Counting the bound states of the well e^(−r) − r e^(−3r)

In the continuum in three dimensions, H = −∇² + V(r) (ħ = 1, mass ½), with V(r) = −150(e^(−r) − r e^(−3r)). For E = 0, −10 and −30, limit the number N(ℓ) of levels below E with angular momentum ℓ, and the total Σ(2ℓ + 1)N(ℓ).

Limits and their constants are rounded outwards to the digits shown (lower ones down, upper ones up), before being turned into whole counts. The tables' limits and the percentages come from the printed numbers.

In t = ln r, N(ℓ) counts the levels of −d²/dt² − q below −λ², where λ = ℓ + ½ and q = r²(E − V). At E = 0, q = 150r²e^(−r) − 150r³e^(−3r), which peaks at r ≈ 2.1. As q ≤ 78.46 ≤ 9.5², only ℓ ≤ 8 can count (Hardy). Each nodal interval needs its own share of ∫q₊^p dt, where q₊ = max(q, 0) (Bargmann for p = 1, otherwise Glaser–Martin–Grosse–Thirring):
∫q₊ dt = 1250/9 ≈ 138.89, times 1/2, gives N ≤ 69.45/λ
∫q₊² dt = 3214375/432 ≈ 7440.7, times 3/16, gives N ≤ 1396/λ³
∫q₊⁴ dt ≈ 3.1786×10⁷, times 945/8192, gives N ≤ 3667000/λ⁷
∫√q₊ dt ≈ 23.479, times 2/π, gives N ≤ 14.95, as V is monotonic (Calogero–Cohn)
Solvable wells in t, with y ∝ r^b, give both limits. Morse's c + A(2y − y²) has ⌈(√A − √(λ² − c))/|b| − ½⌉ levels. Pöschl and Teller's c + Ay/(1 + y)² has ⌈(√(A + b²/4) − 2√(λ² − c))/b − ½⌉ levels. A negative count means none. Interval arithmetic proves:
(a) Aimed at ℓ = 6, y = (r/2)^(5/4) allows q ≥ −114.8 + 760y/(1 + y)², so N ≥ ⌈21.560 − 8√(λ² + 114.8)/5⌉.
(b) Aimed at ℓ = 0, y = (r/2.5)^(5/4) allows q ≥ −1.75 + 72(2y − y²), so N ≥ ⌈6.288 − 4√(λ² + 1.75)/5⌉.
(c) Aimed at ℓ = 6, y = (r/2)^(5/2) allows q ≤ 14.41 + 268y/(1 + y)², so N ≤ ⌈6.068 − 4√(λ² − 14.41)/5⌉ for λ² > 14.41.
(d) Aimed at ℓ = 0, y = (r/1.8)² allows q ≤ 0.19 + 352y/(1 + y)², so N ≤ ⌈8.895 − √(λ² − 0.19)⌉.
The table has the three integral limits that depend on λ, which are to be rounded down, and the lettered ones, which are to be rounded up. Then come the range that all the limits prove, Calogero and Cohn's included, and the true N from a validated node count.
ℓ | p=1 | p=2 | p=4 | (a) | (b) | (c) | (d) | proved | N
0 | 138.9 | 11200 | 470000000 | 4.39 | 5.15 | none | 8.66 | 6–9 | 7
1 | 46.3 | 414 | 215000 | 4.24 | 4.68 | none | 7.46 | 5–8 | 6
2 | 27.8 | 89.4 | 6010 | 3.95 | 4.02 | none | 6.44 | 5–7 | 6
3 | 19.9 | 32.6 | 570 | 3.52 | 3.29 | none | 5.43 | 4–6 | 5
4 | 15.5 | 15.4 | 98.2 | 2.96 | 2.53 | 4.14 | 4.42 | 3–5 | 4
5 | 12.7 | 8.40 | 24.1 | 2.29 | 1.76 | 2.89 | 3.42 | 3 | 3
6 | 10.7 | 5.09 | 7.49 | 1.50 | 0.98 | 1.85 | 2.41 | 2 | 2
7 | 9.26 | 3.31 | 2.75 | 0.63 | 0.19 | 0.90 | 1.41 | 1 | 1
8 | 8.18 | 2.28 | 1.15 | −0.33 | −0.60 | −0.01 | 0.41 | 0 | 0
The total, 200, is bracketed by 6 + 15 + 25 + 28 + 27 + 33 + 26 + 15 = 175 and 9 + 24 + 35 + 42 + 45 + 33 + 26 + 15 = 229. For ℓ ≤ 8, Bargmann alone allows 1212, and all the integrals 550. Numerically, as λ rises from ½, N drops at λ ≈ 1.45, 2.69, 3.86, 5.01, 6.14, 7.24 and 8.33. These have Σλ ≈ 34.72 and Σλ³ ≈ 1395, which are 50% and 99.9% of their Lieb–Thirring limits, 69.45 and 1396.

At E = −10, q = 10r²(−1 + 15e^(−r) − 15r e^(−3r)), which peaks at r ≈ 1.5 and vanishes at 2.70. As q ≤ 47.19 ≤ 7.5², only ℓ ≤ 6 can count. The integrals are about 65.281, 2109.9, 3269800 and 14.244, so N ≤ 32.65/λ, 395.7/λ³, 377200/λ⁷ and 9.07.
(a) Aimed at ℓ = 4, y = r/1.5 allows q ≥ −29.06 + 75(2y − y²), so N ≥ ⌈8.160 − √(λ² + 29.06)⌉.
(b) Aimed at ℓ = 0, y = (r/1.6)^(3/2) allows q ≥ −0.25 + 45(2y − y²), so N ≥ ⌈3.972 − 2√(λ² + 0.25)/3⌉.
(c) Aimed at ℓ = 4, y = (r/1.4)³ allows q ≤ 10.14 + 156y/(1 + y)², so N ≤ ⌈3.694 − 2√(λ² − 10.14)/3⌉ for λ² > 10.14.
(d) Aimed at ℓ = 0, y = (r/1.3)² allows q ≤ 0.03 + 200y/(1 + y)², so N ≤ ⌈6.589 − √(λ² − 0.03)⌉.
ℓ | p=1 | p=2 | p=4 | (a) | (b) | (c) | (d) | proved | N
0 | 65.3 | 3170 | 48300000 | 2.74 | 3.50 | none | 6.12 | 4–7 | 4
1 | 21.8 | 118 | 22100 | 2.56 | 2.91 | none | 5.10 | 3–6 | 4
2 | 13.1 | 25.4 | 619 | 2.21 | 2.27 | none | 4.10 | 3–5 | 3
3 | 9.33 | 9.23 | 58.7 | 1.73 | 1.61 | 2.73 | 3.10 | 2–3 | 2
4 | 7.26 | 4.35 | 10.1 | 1.13 | 0.95 | 1.58 | 2.10 | 2 | 2
5 | 5.94 | 2.38 | 2.48 | 0.45 | 0.29 | 0.71 | 1.10 | 1 | 1
6 | 5.03 | 1.45 | 0.77 | −0.29 | −0.38 | −0.08 | 0.10 | 0 | 0
The total, 74, is bracketed by 4 + 9 + 15 + 14 + 18 + 11 = 71 and 7 + 18 + 25 + 21 + 18 + 11 = 100.

At E = −30, q = 30r²(−1 + 5e^(−r) − 5r e^(−3r)), which peaks at r ≈ 0.95 and vanishes at 1.54. As q ≤ 17.85 ≤ 4.5², only ℓ ≤ 3 can count. The integrals are about 23.420, 283.93, 62416 and 8.3785, so N ≤ 11.71/λ, 53.24/λ³, 7201/λ⁷ and 5.34.
(a) Aimed at ℓ = 0, y = (r/0.95)^(3/2) allows q ≥ −0.29 + 18(2y − y²), so N ≥ ⌈2.328 − 2√(λ² + 0.29)/3⌉.
(b) Aimed at ℓ = 2, y = (r/0.85)³ allows q ≤ 3.14 + 64y/(1 + y)², so N ≤ ⌈2.214 − 2√(λ² − 3.14)/3⌉ for λ² > 3.14.
(c) Aimed at ℓ = 0, y = r/0.95 allows q ≤ 18(2y − y²), so N ≤ ⌈3.743 − λ⌉.
ℓ | p=1 | p=2 | p=4 | (a) | (b) | (c) | proved | N
0 | 23.5 | 426 | 922000 | 1.83 | none | 3.25 | 2–4 | 2
1 | 7.81 | 15.8 | 422 | 1.26 | none | 2.25 | 2–3 | 2
2 | 4.69 | 3.41 | 11.8 | 0.62 | 1.04 | 1.25 | 1–2 | 1
3 | 3.35 | 1.25 | 1.12 | −0.04 | 0.21 | 0.25 | 0–1 | 0
The total, 13, is bracketed by 2 + 6 + 5 = 13 and 4 + 9 + 10 + 7 = 30.